Bound states of a network with five attractive vertices and one lead

The wires are AB, AC, BF, CF, DE, DF of length 1; BD, EF of length 2. A half-infinite lead starts at C. A continuous ψ has the energy ∫ψ′² + Σαψ(vertex)², with α = −1 at A, B, C, E and F; α = 0 at D. Count the levels λ = −κ² below the continuum, and bound them.

Bounds on λ and κ are rounded outwards (lower ones down, upper ones up), and for the supersolution κ coth κℓ is rounded down and κ/sinh κℓ up. Percentages and factors come from the printed bounds, and are rounded up.

For given vertex values, named after the vertices, the least energy is approached with ψ linear on the wires and nearly constant on the leads:

A² + 3B²/2 + C² + 5D²/2 + E²/2 + 5F²/2 − 2AB − 2AC − BD − 2BF − 2CF − 2DE − 2DF − EF
= (A − B − C)² + (1/2)(E − 2D − F)² + (1/2)(D − B − 4F)² − 6(F + B/2 + C/6)² + (3/2)(B − C/3)².

With one negative square, there is exactly one negative level. Only five squares appear, so there is also a bounded solution at exactly zero energy.

Cutting every wire at its midpoint lowers all levels, and forcing ψ = 0 at a vertex's neighbours raises the lowest. Either way, each attractive vertex is left at the centre of a star, whose κ solves one equation.

vertex | cut star | pinned star
A | κ[2 tanh(κ/2)] = 1, κ ≤ 1.044 | unbound: Σ1/ℓ = 2 ≥ 1
B | κ[2 tanh(κ/2) + tanh(κ)] = 1, κ ≤ 0.745 | unbound: Σ1/ℓ = 5/2 ≥ 1
C | κ[1 + 2 tanh(κ/2)] = 1, κ ≤ 0.624 | unbound: Σ1/ℓ = 2 ≥ 1
E | κ[tanh(κ/2) + tanh(κ)] = 1, κ ≤ 0.888 | unbound: Σ1/ℓ = 3/2 ≥ 1
F | κ[3 tanh(κ/2) + tanh(κ)] = 1, κ ≤ 0.656 | unbound: Σ1/ℓ = 7/2 ≥ 1

So λ₁ ≥ −1.09. No pinned star binds, though the network does.

For given vertex values, the least energy plus κ²∫ψ² is a quadratic form. Its matrix Q has the diagonal α + κ×(leads) + Σκ coth κℓ and the off-diagonals −κ/sinh κℓ. At κ = 0.73, (κ coth κℓ, κ/sinh κℓ) is (1.171, 0.917) for ℓ = 1; (0.813, 0.359) for ℓ = 2. Rounded down and applied to (106, 80, 75, 47, 67, 63), Q gives

A: 1.342×106 − 0.917×(80 + 75) = 0.117
B: 2.155×80 − 0.917×(106 + 63) − 0.359×47 = 0.554
C: 2.072×75 − 0.917×(106 + 63) = 0.427
D: 3.155×47 − 0.359×80 − 0.917×(67 + 63) = 0.355
E: 0.984×67 − 0.917×47 − 0.359×63 = 0.212
F: 3.326×63 − 0.917×(80 + 75 + 47) − 0.359×67 = 0.251

Such a positive vector with no negative row (a supersolution) makes Q positive semidefinite, so λ₁ ≥ −0.5329. In general Q has one negative pivot for each level below −κ². Take the pivots from A to F.

At κ = 0.727 they are 1.34, 1.52, 1.18, 3.05, 0.705, 0.0064, and at 0.726 the negative one is F's −0.011, so −0.5286 ≤ λ₁ ≤ −0.5270.

Against that upper bound, κ² of the deepest cut star overstates the binding energy by at most a factor of 2.1, and the supersolution, with κ set just above the numerical ground state's, overstates it by at most 1.2%.